Moment hierarchy for the spin-1/2 Heisenberg model on the kagome lattice with fully connected hexagons, J = (1, 0.5, 1)

Spins 1/2 sit on the infinite kagome lattice with fully connected hexagons. Its 2D cell has three sites (A1 to A3), and A2(0,−1) is A2 shifted by (0,−1) cells. Each cell's 15 bonds form three symmetry classes:
class 1, J₁ = 1: A1–A2, A1–A2(0,−1), A1–A3, A1–A3(1,−1), A2–A3, A2–A3(1,0) (making a connected net)
class 2, J₂ = 0.5: A1–A2(−1,0), A1–A2(1,−1), A1–A3(1,0), A1–A3(0,−1), A2–A3(0,1), A2–A3(1,−1) (second neighbours, making separate nets)
class 3, J₃ = 1: A1–A1(1,0), A2–A2(1,−1), A3–A3(0,1) (diameters of the hexagons, making chains)
H = Σ J Sᵢ·Sⱼ counts each bond once, with ħ = 1. Bound the ground-state energy per site, e.

Bounds and proved ranges are rounded outwards (lower ends down, upper ends up), and a tiny safety margin can shift even round values. Gaps and percentages come from the printed numbers.

Let c₁, c₂, c₃ be the means of ⟨S·S⟩ over each class. Then e = 2c₁ + c₂ + c₃. Squares give a first bound. Their four-spin terms cancel by S×S = iS, and an unbonded pair is given its extreme S·S.
Let S be A1's spin, and L₁ the sum over A2, A2(0,−1), A3, A3(1,−1), L₂ the sum over A2(−1,0), A2(1,−1), A3(1,0), A3(0,−1) and L₃ the sum over A1(1,0), A1(−1,0). For U = −2.97 S − 0.45 L₁ − 0.12 L₂ − 0.5 L₃ + iS×(0.89 L₁ + 0.24 L₂ + L₃) and V = 1.48 + S·(0.89 L₁ + 0.24 L₂ + L₃),
  0 ≤ U†·U + V² = 8.806075 + 9.0009 S·L₁ + 2.7336 S·L₂ + 9.87 S·L₃ + 0.796575 L₁² + 0.4284 L₁·L₂ + 1.785 L₁·L₃ + 0.0576 L₂² + 0.48 L₂·L₃ + L₃².
On average S·L₁ = 4c₁, S·L₂ = 4c₂, S·L₃ = 2c₃, L₁² ≤ 4 + 4c₁ + 4c₂, L₁·L₂ ≤ 2 + 4c₁ + 4c₃, L₁·L₃ ≤ 1 + 4c₂, L₂² ≤ 5 + 4c₂, L₂·L₃ ≤ 1 + 4c₁ and L₃² ≤ 2, so 42.8235 c₁ + 21.4911 c₂ + 21.4536 c₃ ≥ −17.402175.
Multiplying by 0.0467 gives e ≥ −0.81269 + R, with the remainder R = 0.00015 c₁ − 0.00364 c₂ − 0.00189 c₃ (rounded away from zero). Since c₁ ≥ −3/4, c₂ ≤ 1/4 and c₃ ≤ 1/4, R ≥ −0.0015. So e ≥ −0.8142.

Any state bounds e from above. These repeat a unit along the given cell vectors, perhaps with commuting or disjoint gates on top, so that interval arithmetic can evaluate them on the infinite lattice.
optimized unit | repeated by | e ≤
twelve unentangled spins | (2,0) (0,2) | −0.375 + 10⁻⁶
twelve spins with 60 commuting gates exp(−iθSᶻSᶻ), one a bond, in local axes | (2,0) (0,2) | −0.5225
one 12-site cluster | (2,0) (0,2) | −0.4982
one 12-site cluster joined by three 4-site gates | (2,0) (0,2) | −0.5396

The matrix ⟨P†Q⟩ over any list of operators is positive semidefinite in every state. A ground state averaged over symmetries keeps its energy, so entries can be equated under translations and 12 point operations, and many vanish or coincide by spin symmetries and time reversal. Optimizing over the remaining entries, or moments, is a semidefinite program, whose dual certificate is verified in interval arithmetic. The list is centred on A1, with 1 included, and reach is the sum of an operator's sites' distances from the centre, in bonds. For example, with A1, A2, A2(−1,0) as sites 0 to 2, the matrix's real part, summed over components, includes
P \ Q | S₀ | S₁ | S₂ | iS₀×S₁ | iS₀×S₂
S₀ | 3/4 | c₁ | c₂ | −c₁ | −c₂
S₁ | c₁ | 3/4 | ⟨S₁·S₂⟩ | c₁ | 0
S₂ | c₂ | ⟨S₁·S₂⟩ | 3/4 | 0 | c₂
iS₀×S₁ | −c₁ | c₁ | 0 | 3/8 − (1/2)c₁ | (1/2)⟨S₁·S₂⟩
iS₀×S₂ | −c₂ | 0 | c₂ | (1/2)⟨S₁·S₂⟩ | 3/8 − (1/2)c₂

rung | operators added (how many) | moments | e ≥ | relative gap to −0.5396 | uncertified c₁, c₂, c₃ | seconds
1 | Sᵢ to reach 1 (11) | 9 | −1.1251 | 109% | −0.38, 0.38, −0.75 | <0.1
2 | Sᵢ to reach 2 (41) | 31 | −1.1251 | 109% | −0.38, 0.38, −0.75 | <0.1
3 | Sᵢ·Sⱼ on bonds to reach 3 (78) | 238 | −0.7552 | 40% | −0.21, 0.12, −0.46 | 0.1
4 | Sᵢ×Sⱼ on bonds to reach 2 (32) | 343 | −0.6534 | 21% | −0.20, 0.11, −0.36 | 0.2
5 | rank-2 SᵢSⱼ on bonds to reach 2 (32) | 343 | −0.6534 | 21% | −0.20, 0.11, −0.36 | 0.2
6 | products of spins two steps apart to reach 2 (159) | 1071 | −0.6464 | 20% | −0.20, 0.10, −0.36 | 1
7 | three-spin products to reach 2 (180) | 1071 | −0.6374 | 18% | −0.18, 0.09, −0.37 | 3
8 | Sᵢ to reach 4 (155); Sᵢ·Sⱼ on bonds to reach 5 (252); Sᵢ×Sⱼ on bonds to reach 4 (158); rank-2 SᵢSⱼ on bonds to reach 4 (158) | 6471 | −0.6204 | 15% | −0.18, 0.09, −0.35 | 74
Rank 2 is the symmetric traceless part of the tensor product, and pairs two steps apart get all three products. Three-spin products live on connected triples, as Sᵢ(Sⱼ·Sₖ) and Sᵢ·(Sⱼ×Sₖ). The levels of a bond require −c₂ ≥ −0.25, but rungs 1 and 2 have −0.38 and −0.38. Rung 3 has −0.12.

Starting from rung 7's −0.6374, each group of operators is either dropped or extended by one shell, and the extensions' gains were used to choose rung 8:
operators | e ≥ if dropped | next reach (how many) | moments | e ≥ if extended
Sᵢ | −0.6395 | 3 (89) | 2135 | −0.6314
Sᵢ·Sⱼ on bonds | −0.6423 | 4 (158) | 1671 | −0.6337
Sᵢ×Sⱼ on bonds | −0.6386 | 3 (78) | 1514 | −0.6280
rank-2 SᵢSⱼ on bonds | −0.6374 | 3 (78) | 1514 | −0.6374
products of spins two steps apart | −0.6441 | not run | – | –
three-spin products | −0.6464 | not run | – | –
Dropping three-spin products costs most, 0.009 or 9.2% of that rung's gap. Of the extensions that were run, that of Sᵢ×Sⱼ on bonds gains most, 0.0094 or 9.6% of that rung's gap. Adding Sᵢ×Sⱼ on bonds gained 0.1018 at first, but only 0.0012 of that is lost by dropping them now.

Rung 8 raises the −0.8142 worked out above to −0.6204, with a separate certificate that isn't printed. So −0.6204 ≤ e ≤ −0.5396, which is 0.1646 to 0.2454 below the unentangled state's −0.375. Minimizing and maximizing a mean under rung 7 and e ≤ −0.5396 bounds it too.
symmetry-averaged mean | rung 8, uncertified | best trial state | proved range
c₁ | −0.181 | −0.155 | −0.235 to −0.034
c₂ | 0.092 | 0.092 | −0.055 to 0.170
c₃ | −0.350 | −0.322 | −0.478 to −0.073
S·S on A1–A1(0,1) (2 steps) | 0.021 | not run | −0.096 to 0.133
S·S on A1–A2(1,0) (2 steps) | 0.090 | not run | −0.062 to 0.153
S·S on A1–A1(1,−2) (3 steps) | −0.139 | not run | ≥ −0.536
S·S on A1–A1(0,2) (3 steps) | 0.126 | not run | not run
S·S on A1–A1(1,−3) (4 steps) | −0.004 | not run | not run

At other values of J₂, rung 7 and a state with commuting gates, its repeating unit and angles chosen afresh for each row, give these bounds, beside the rung's uncertified means:
J₂ | e ≥ | e ≤ | relative gap | c₁ | c₂ | c₃ | S·S on A1–A1(0,1)
−0.1 | −0.7727 | −0.6521 | 18% | −0.19 | 0.13 | −0.38 | 0.001
0.1 | −0.7234 | −0.6070 | 19% | −0.18 | 0.12 | −0.38 | 0.01
0.3 | −0.6781 | −0.5635 | 20% | −0.18 | 0.11 | −0.38 | 0.02
0.7 | −0.6037 | −0.4835 | 25% | −0.17 | 0.07 | −0.36 | 0.03
0.9 | −0.5857 | −0.4530 | 29% | −0.13 | −0.01 | −0.31 | 0.04
1.3 | −0.7248 | −0.5140 | 41% | −0.04 | −0.22 | −0.07 | 0.02